Bounds on the spin states of ions of spin 1/2 and 3/2 joined by a ligand at 100°

The cluster has six orbitals and eight electrons, with model parameters in eV:
- ion A: orbital d₁ at ε = 0; U = 4
- ligand L: orbitals x and y at ε = −6; U = 3, J = 0.6
- ion B: orbitals d₁, d₂ and d₃ at ε = −4.8; U = 4, J = 0.8
Each atom has Σ εᵢnᵢ + U Σ nᵢ↑nᵢ↓, plus Kanamori's (U − 5J/2)nᵢnⱼ − 2J Sᵢ·Sⱼ + J(c†ᵢ↑c†ᵢ↓cⱼ↓cⱼ↑ + h.c.) for each pair of its orbitals. The hopping −t Σσ (c†ᵢσ cⱼσ + h.c.) has t = 0.61 for A(d₁)–L(x); t = −0.61 for B(d₁)–L(x); t = 0.51 for A(d₁)–L(y) and B(d₁)–L(y); t = 0.1 for A(d₁)–B(d₁).

E(S) is this finite model's lowest energy with total spin S, measured from −21.6 eV, the rounded minimum without hopping. Which spin is lowest, and how much of the Hilbert space does a proof need?

Bounds are rounded outwards (lower ones down, upper ones up, after a tiny safety margin that can shift even round values). Unless stated otherwise, differences and percentages come from the printed numbers.

Write n(s) for an atom with n electrons and spin s. The atomic multiplets used below are
- A: 0(0) at 0; 1(1/2) at 0; 2(0) at 4
- L: 2(1) at −10.8; 2(0) at −9.6 and −8.4; 3(1/2) at −12; 4(0) at −12
- B: 2(1) at −8; 3(3/2) at −9.6; 3(1/2) at −7.2; 4(1) at −5.6; 4(0) at −4

Sort the states of spin S into classes by the multiplet on each atom. If a state's parts have lengths xₖ, then ⟨H⟩ ≥ Σ fₖxₖ² − 2Σ τₖₗxₖxₗ, where fₖ is class k's atomic energy and τₖₗ, for l < k, is the norm of the hopping between two classes. So this comparison matrix's lowest eigenvalue bounds E(S) from below. H also conserves the parity of the electron count in each of {A(d₁), L(x), L(y), B(d₁)}, B(d₂) and B(d₃), so each parity sector can have its own matrix, and E(S) is at least the least of their bounds. Numerically a lowest state lies in (even, odd, odd) for S = 1 and 2. There the matrix has 12 classes for S = 1 and four classes for S = 2.

class | A L B | f | τ to earlier rows, S = 1 | τ to earlier rows, S = 2 | x² at the bound, S = 1 | true weight
1 | 1(1/2) 4(0) 3(3/2) | 0 | – | – | 0.889 | 0.928
2 | 1(1/2) 4(0) 3(1/2) | 2.4 | – | no such state | 0.006 | <10⁻⁵
3 | 0(0) 4(0) 4(1) | 4 | 0.115 to 1, 0.0817 to 2 | no such state | 0.007 | 0.001
4 | 1(1/2) 3(1/2) 4(1) | 4 | 0.795 to 1, 0.795 to 2, 1.12 to 3 | 0.795 to 1 | 0.052 | 0.035
5 | 2(0) 3(1/2) 3(3/2) | 4 | 0.795 to 1, 0.100 to 4 | 0.795 to 1, 0.100 to 4 | 0.040 | 0.034
6 | 1(1/2) 3(1/2) 4(0) | 5.6 | 0.795 to 2 | no such state | 0.0001 | <10⁻⁵
7 | 2(0) 4(0) 2(1) | 5.6 | 0.115 to 1, 0.0817 to 2, 0.918 to 5 | no such state | 0.003 | 0.0007
8 | 2(0) 3(1/2) 3(1/2) | 6.4 | 0.795 to 2, 0.100 to 4, 0.100 to 6, 0.649 to 7 | no such state | 0.0006 | 0.00003
9 | 2(0) 2(1) 4(1) | 9.2 | 0.795 to 4, 0.459 to 5, 0.649 to 8 | 0.795 to 4, 0.795 to 5 | 0.0009 | 0.0003
10 | 2(0) 2(0) 4(1) | 10.4 | 0.795 to 4, 0.649 to 5, 0.459 to 8 | no such state | 0.0009 | 0.0005
11 | 2(0) 2(1) 4(0) | 10.8 | 0.795 to 6, 0.795 to 8 | no such state | <10⁻⁵ | <10⁻⁵
12 | 2(0) 2(0) 4(1) | 11.6 | 0.795 to 4, 0.649 to 5, 0.459 to 8 | no such state | 0.0007 | 0.00003

With their entries unrounded, the matrices' lowest eigenvalues are at least −0.378 and −0.311. Next, keep all states below a cut in f. Alone they give an upper bound. Keeping their coupling to the rest, whose own block is replaced by floors from its comparison matrix, gives a lower bound. For S = 1 the cuts keep 1, 6, 39, 66 and 96 of 105 states. The last row is a verified diagonalization, and the others took 0.3 s in all.

method | E(1) | E(2)
classes by charge alone | ≥ −0.540 | ≥ −0.313
classes by multiplet | ≥ −0.399 | ≥ −0.313
classes by multiplet and parity | ≥ −0.378 | ≥ −0.311
cut at 1 eV | [−0.378, 0.001] | [−0.311, 0.001]
cut at 3 eV | [−0.378, 0.001] | [−0.311, 0.001]
cut at 6 eV | [−0.313, −0.303] | [−0.302, −0.293]
cut at 10 eV | [−0.313, −0.306] | [−0.302, −0.301]
cut at 16 eV | [−0.313, −0.312] | [−0.302, −0.301]
all states | [−0.3123, −0.3122] | [−0.3020, −0.3019]

For S = 1 the multiplet bound in the sector shown misses the last row's upper end by 0.0658 eV, or 21% of |E(1)|, which measures the gain from hopping. Making the true state's couplings between classes all negative accounts for <0.1% of the unrounded slack; that part is interference around loops of classes. The ground state is a triplet, as the same diagonalization puts the spins not shown at or above 1.89 eV, and the quintet is 10.2 to 10.4 meV higher. Given its upper bound, the rows down to classes by multiplet and parity already exclude the other spin shown.

With every hopping scaled, the bound by multiplet and parity and a numerical eigenvector give these brackets.

factor | E(1) | E(2) | width/|E(1)|
0.25 | [−0.02067, −0.02011] | [−0.01983, −0.01967] | 2.8%
0.5 | [−0.0858, −0.0800] | [−0.0792, −0.0779] | 7.3%
1.5 | [−0.942, −0.675] | [−0.672, −0.648] | 40%
2 | [−1.788, −1.144] | [−1.138, −1.091] | 56%